Delsarte–Yudin bounds for 46 pure states on ℂP⁴ with the Gaussian core exp(−8r²)

N = 46 pure states of a system with 5 levels act as classical particles. Unit vectors x and y have the distance r = √(1 − |⟨x,y⟩|²). The energy E sums exp(−8r²) over all 1035 pairs, and E₀ is its minimum.

Bounds are rounded outwards (lower ones down, upper ones up). Gaps come from the printed bounds.

With t = |⟨x,y⟩|², a pair has f(t) = exp(8t − 8). The zonal polynomials of ℂP⁴ are P₁ = (5t − 1)/4, P₂ = (21t² − 12t + 1)/10, P₃ = (84t³ − 84t² + 21t − 1)/20, P₄ = (330t⁴ − 480t³ + 216t² − 32t + 1)/35, … By the addition theorem, each structure factor S_k = 1 + (1/23) Σ_pairs P_k(t) is a sum of squares. For h = Σ c_k P_k,
E = 1058 c₀ − 23 h(1) + Σ_pairs (f − h) + 23 Σ_(k≥1) c_k S_k,
so E₀ ≥ 1058 c₀ − 23 h(1) if h ≤ f and c₁, c₂, … ≥ 0.

Where should h touch f? The uniform moments are ⟨t^j⟩ = 1/5, 1/15, 1/35, … If S₁ to S_m vanished, a particle's 45 partners would have Σ t^j = 46⟨t^j⟩ − 1 = 41/5, 31/15, 11/35, … up to j = m. Rule m, the Gauss or Radau quadrature for these sums, puts w partners at each root t of a polynomial. As f's derivatives are nonnegative, its Hermite interpolant there is an h ≤ f. Each has c_k ≥ 0, and proves E₀ ≥ 23 Σ w f. The last column is the rule's own 1 + Σ w P_(m+1)(t), which no real configuration can make negative. All entries are calculated from the unrounded t and w.
m | polynomial | t (w) | f(t) | lower bound | S_(m+1)
1 | 225t − 41 | 0.182 (45) | 0.001441 | 1.491 | −1.2
2 | t(123t − 31) | 0 (12.46), 0.252 (32.54) | 0.0003355, 0.002519 | 1.9814 | 0.87
At m = 3, 441t² + 48t − 29 has a root outside (0, 1). Rule 2 has S₄ = 1.6, S₅ = 0.48, S₆ = 1.2, S₇ = 0.97, S₈ = 0.99, and nothing negative up to k = 14, so by duality those degrees add nothing.

For an explicit h of degree 2, round the nodes to 0, 0.25, 0.25 (doubled where h is tangent). Calculated unrounded and shown to 7 decimals, f's divided differences are
order 0: 0.0003355, 0.0024788, 0.0024788
order 1: 0.0085732, 0.01983
order 2: 0.0450274
h = 0.0003355 + 0.0085732t + 0.0450274t(t − 0.25)
= 0.0003355 − 0.0026837t + 0.0450274t²
= 0.0028006 + 0.018437 P₁ + 0.0214416 P₂.
Here f − h = t(t − 0.25)² f⁽³⁾(ξ)/6 ≥ 0, h(1) = 0.0426792 and E₀ ≥ 1.981.

The best of 1000 numerical descents has, numerically, 3 kinds of site (27 + 18 + 1). Its pairs lie at t = 0 (×207), 0.002 (×81), 0.231 (×162), 1/4 (×126), 0.251 (×108), 0.260 (×324), 0.307 (×27), where f = 0.0003355, 0.0003397, 0.002123, 0.002479, 0.002502, 0.002683, 0.003910 (at the unrounded t). Its verified energy gives 1.9814 ≤ E₀ ≤ 1.9982. Relative to the upper bound, the gap is 25% at degree 1 and 0.84% at 2.

Of the remaining gap of 0.0168, Σ (f − h) supplies 45.8% (all shares are uncertified, and from unrounded values). Here the trial's pairs are assigned to the relaxed optimum's nearest shell in t:
r | partners, relaxed | partners, trial | share of gap
0.865 | 32.5 | 32.48 | 41.7%
1.000 | 12.5 | 12.52 | 4.1%
The S_k supply 54.2%. Forbidding P_k at degree 2 adds the last column to the relative gap. A 0 means zero within the solvers' tolerance.
k | c_k | relaxed S_k | trial S_k | share of gap | loss
1 | 0.0186 | 0 | 0.00026 | 0.7% | 82%
2 | 0.0217 | 0 | 0.018 | 53.5% | 25%

No slack term can exceed the gap, so a ground state has every r ≥ 0.66 (by interval bounds on the last f − h; the trial's least is 0.832) and S₁ ≤ 0.0168/(23c₁) ≤ 0.040.